How low can the energy of SbF₅ go?

96 nonrelativistic electrons move in the continuum among 6 fixed point nuclei: one of charge 51 and five of charge 9. All Coulomb terms are included. E is the infimum of the ground-state energy, in hartrees, over all positions of the nuclei. Bound it by hand.

Final and intermediate bounds are rounded outwards (lower ones down, upper ones up) unless marked ≈, with the constant K rounded down. Gaps come from the printed bounds.

1. The united atom. Drop every repulsion, and give a nucleus of charge Z the share Z/96 of the kinetic energy. The Hamiltonian becomes an average of bare atoms of charge 96, whose shells fill as 2, 8, 18, 32, 36:
E ≥ −4608·(2 + 8/4 + 18/9 + 32/16 + 36/25) ≥ −43500.

2. The nearest nucleus. The potential is linear in each nuclear charge, so at worst each is 0 or 51. By Baxter's inequality the whole potential energy is at least −Σ 103/dᵢ, where dᵢ is electron i's distance from the nearest nucleus. The kinetic energy at density ρ is at least K∫ρ^(5/3) (Lieb–Thirring), with K = 2.23 (Frank, Hundertmark, Jex and Nam), and Kρ^(5/3) − Wρ ≥ −cW₊^(5/2) with c = 0.4(0.6/K)^(3/2). Here c ≤ 0.0559. For W = 103/d − 103/0.13, ∫W₊^(5/2) ≤ 6·(5π²/4)·103^(5/2)·√0.13 ≤ 2874000, so
E ≥ −0.0559·2874000 − 96·103/0.13 ≥ −236720.

3. Teller's theorem. By Lieb and Oxford, Σ 1/rᵢⱼ averages at least the Hartree energy D less 1.68∫ρ^(4/3). Since 1.68ρ^(4/3) ≤ 0.1ρ^(5/3) + 0.84²ρ/0.1, that costs 0.84²·96/0.1 ≤ 677.4 and leaves K = 2.13, with c ≤ 0.0599. What remains is a Thomas–Fermi functional, in which atoms never bind, so each nucleus can be treated alone. The tangent to D at a cloud that screens Z/r to W = Z/(r(1 + ar)²) costs 0.4Z²a, and ∫W^(5/2) = (35π²/32)Z^(5/2)/√a.
Sb, with a = 3.2: 0.4·51²·3.2 + 0.0599·(35π²/32)·51^(5/2)/√3.2 ≤ 10050
F, with a = 1.8: 0.4·9²·1.8 + 0.0599·(35π²/32)·9^(5/2)/√1.8 ≤ 175.5
So E ≥ −10050 − 5·175.5 − 677.4 ≥ −11610.

4. Separate atoms as the trial state. For this bound, take the fillings 1s² 2p⁶ 2s² 3d¹⁰ 3s² 3p⁶ 4f¹⁴ 4s² 4p⁶ 4d¹ and 1s² 2p⁶ 2s¹, which needn't be the atom's own. Average over determinants and drop exchange. By Newton's theorem each pair repels by at most ⟨1/r⟩ of its later member, so each subshell sees a point charge Z* and can be hydrogenic. Within a nodeless one there is a further factor 1 − C(4n, 2n)/16ⁿ, at most 5/8 for 1s, 0.73 for 2p, 0.78 for 3d and 0.81 for 4f. Some combination of hydrogenic 3d and 4d is orthogonal to the 3d already chosen, and serves as 4d with energy at most −Z*²/32; likewise for 2s, 3s, 3p, 4s and 4p.
Sb 1s²: Z* = 51 − 5/16 = 50.6875, energy −2·50.6875²/2 ≤ −2569
Sb 2p⁶: Z* = 51 − 2 − 2.5·0.73 = 47.175, energy −6·47.175²/8 ≤ −1669
Sb 2s²: Z* = 51 − 8 − 0.5 = 42.5, energy −2·42.5²/8 ≤ −451
Sb 3d¹⁰: Z* = 51 − 10 − 4.5·0.78 = 37.49, energy −10·37.49²/18 ≤ −780
Sb 3s²: Z* = 51 − 20 − 0.5 = 30.5, energy −2·30.5²/18 ≤ −103
Sb 3p⁶: Z* = 51 − 22 − 2.5 = 26.5, energy −6·26.5²/18 ≤ −234
Sb 4f¹⁴: Z* = 51 − 28 − 6.5·0.81 = 17.735, energy −14·17.735²/32 ≤ −137
Sb 4s²: Z* = 51 − 42 − 0.5 = 8.5, energy −2·8.5²/32 ≤ −4.5
Sb 4p⁶: Z* = 51 − 44 − 2.5 = 4.5, energy −6·4.5²/32 ≤ −3.7
Sb 4d¹: Z* = 51 − 50 = 1, energy −1²/32 ≤ −0.031
F 1s²: Z* = 9 − 5/16 = 8.6875, energy −2·8.6875²/2 ≤ −75.47
F 2p⁶: Z* = 9 − 2 − 2.5·0.73 = 5.175, energy −6·5.175²/8 ≤ −20.08
F 2s¹: Z* = 9 − 8 = 1, energy −1²/8 ≤ −0.12
Adding the atoms, E ≤ −5951.231 − 5·95.67 ≤ −6420.

Result: −11610 ≤ E ≤ −6420. Relative to the trial state's total binding, 6420, the gaps are 578% (united atom), 3587% (Baxter and Lieb–Thirring) and 80.8% (Teller). Step 1 isn't extensive: for 4 copies of SbF₅ the united atom gives −73728·(2 + 8/4 + 18/9 + 32/16 + 50/25 + 72/36 + 98/49 + 104/64) = −1152000, below step 2's −946880.